18 strictly correlated electrons in a power-law dot

In the continuous plane, 18 electrons have a density ρ ∝ (1 + r²/4)⁻⁴. Pairs at distance d repel with w = exp(−d/5)/d. V is the least mean repulsion of any plan, a joint distribution of the 18 positions with density ρ.

Bounds on V are rounded outwards (lower ones down, upper ones up), and percentages come from the printed numbers unless stated otherwise.

A first bound uses only ∫r²ρ = 18·2 = 36. As Σ_{i<j} d² = 18Σ|r_i|² − |Σr_i|², the mean d² of the 153 pairs is at most (2/17)·36 ≈ 4.24, and since w is falling and convex in d², V is at least 153 times w at that d²: V ≥ 49.2.

Upper bounds. The mean number N(r) within r is 1, 2, … at r = 0.277, 0.400, 0.501, 0.591, 0.677, 0.761, 0.845, 0.930, 1.02, 1.11, 1.22, 1.33, 1.46, 1.61, 1.81, 2.08, 2.55. Cut ρ into 1800 thin annuli of equal weight, deal them into 100 equally likely configurations, optimize each one's angles and rotate it at random. Placing electrons at N(r) = t, 1 + t, 2 + t, … for 0 < t < 1 gives V ≤ 89.433, the zigzag t, 2 − t, 2 + t, 4 − t, 4 + t, … gives 89.269, and annealing the deal gives 89.188 (25 s).

Lower bounds. Suppose w ≥ g = u(r) + u(r′) + Σ_{l≤L} K_l(r, r′) cos lθ at all radii and mutual angles θ, where each kernel K_l is positive semidefinite. Summed over all pairs and self-pairs, its term is a sum of squared multipole moments, which average at least those of ρ (zero for l > 0). So V ≥ 17∫ρu + ½∬ρρK₀ − ½Σ∫ρK_l(r, r). A semidefinite program finds g in 20 radial splines, and interval arithmetic checks it everywhere, lowering it slightly where needed. Gaps to the best plan are relative to its repulsion:
L | unknowns | V ≥ | gap | time | g at r = r′ = 1
0 | 210 | 55.632 | 38% | 5 s | 0.335
1 | 420 | 76.291 | 14% | 11 s | 0.531 + 0.297 cos θ
2 | 630 | 84.034 | 5.8% | 11 s | 0.649 + 0.464 cos θ + 0.150 cos 2θ
3 | 840 | 87.194 | 2.2% | 17 s | 0.727 + 0.579 cos θ + 0.242 cos 2θ + 0.079 cos 3θ
4 | 1050 | 88.450 | 0.83% | 20 s | 0.780 + 0.663 cos θ + 0.307 cos 2θ + 0.131 cos 3θ + 0.043 cos 4θ
6 | 1470 | 89.035 | 0.17% | 35 s | 0.835 + 0.753 cos θ + 0.381 cos 2θ + 0.191 cos 3θ + 0.088 cos 4θ + 0.034 cos 5θ + 0.009 cos 6θ
8 | 1890 | 89.050 | 0.15% | 43 s | 0.842 + 0.765 cos θ + 0.392 cos 2θ + 0.200 cos 3θ + 0.095 cos 4θ + 0.039 cos 5θ + 0.013 cos 6θ + 0.002 cos 7θ
Terms of g under 0.0005 in size are left out.

So 89.050 ≤ V ≤ 89.188. What follows is uncertified. In the best plan, multipole fluctuations account for 3% of the unrounded gap (l = 0), 6% (l = 1), 6% (l = 2), 10% (l = 3), 3% (l = 4), 3% (l = 5) and 3% (l = 6). The rest is any other l, w − g on the plan's pairs, and discretization.

The bound's derivative approximates the Kantorovich potential v = δV/δρ; a trap −v would balance the repulsion. The last three columns are averages over the best plan, for an electron at r and for the count within r:
r | N(r) | ρ | v − v(3.7) | outward force | distance to nearest neighbour | count's variance
0.12 | 0.19 | 4.2 | 14.9 | 2.1 | 0.49 | 0.2
0.21 | 0.58 | 4.1 | 14.7 | 3.5 | 0.51 | 0.2
0.45 | 2.48 | 3.5 | 13.5 | 6.5 | 0.53 | 0.4
0.62 | 4.33 | 3.0 | 12.3 | 7.7 | 0.55 | 0.4
0.78 | 6.23 | 2.4 | 11.0 | 8.1 | 0.59 | 0.4
0.94 | 8.11 | 1.9 | 9.72 | 8.0 | 0.63 | 0.6
1.1 | 9.85 | 1.5 | 8.48 | 7.5 | 0.66 | 0.9
1.3 | 11.75 | 1.0 | 7.05 | 6.7 | 0.78 | 0.5
1.6 | 13.92 | 0.59 | 5.25 | 5.3 | 0.94 | 0.4
1.9 | 15.39 | 0.33 | 3.86 | 4.1 | 1.1 | 0.7
2.9 | 17.40 | 0.046 | 1.11 | 1.8 | 1.8 | 0.3
3.7 | 17.79 | 0.011 | 0 | 1.1 | 2.5 | 0.2

How closely the rounded series for g follow w at r = r′ = 1 (rounded and not yet lowered, they can slightly exceed it):
θ | w | L = 1 | L = 2 | L = 4 | L = 8
15° | 3.636 | 0.818 | 1.227 | 1.800 | 2.119
30° | 1.742 | 0.788 | 1.126 | 1.486 | 1.605
45° | 1.121 | 0.741 | 0.977 | 1.113 | 1.120
60° | 0.819 | 0.680 | 0.806 | 0.806 | 0.815
75° | 0.644 | 0.608 | 0.639 | 0.615 | 0.642
90° | 0.533 | 0.531 | 0.499 | 0.516 | 0.532
105° | 0.459 | 0.454 | 0.399 | 0.457 | 0.458
120° | 0.408 | 0.383 | 0.342 | 0.405 | 0.409
150° | 0.352 | 0.274 | 0.322 | 0.338 | 0.350
180° | 0.335 | 0.234 | 0.335 | 0.336 | 0.336

Each program's dual is a relaxed pair distribution. In any plan 18 + 2⟨Σ_{i<j} cos lθ⟩ is a mean square, but these distributions need to keep it nonnegative only for l ≤ L:
l | L = 1 | L = 2 | L = 4 | L = 8 | plan
1 | 0.2 | 0.2 | 0.2 | 0.3 | 0.3
2 | −279 | 0.8 | 0.5 | 0.4 | 0.4
3 | 67 | −264 | 4 | 4 | 3
4 | 297 | 82 | 2.7 | 3 | 3
5 | −59 | 39 | −181 | 2.4 | 4
6 | −233 | 257 | 108 | 24 | 19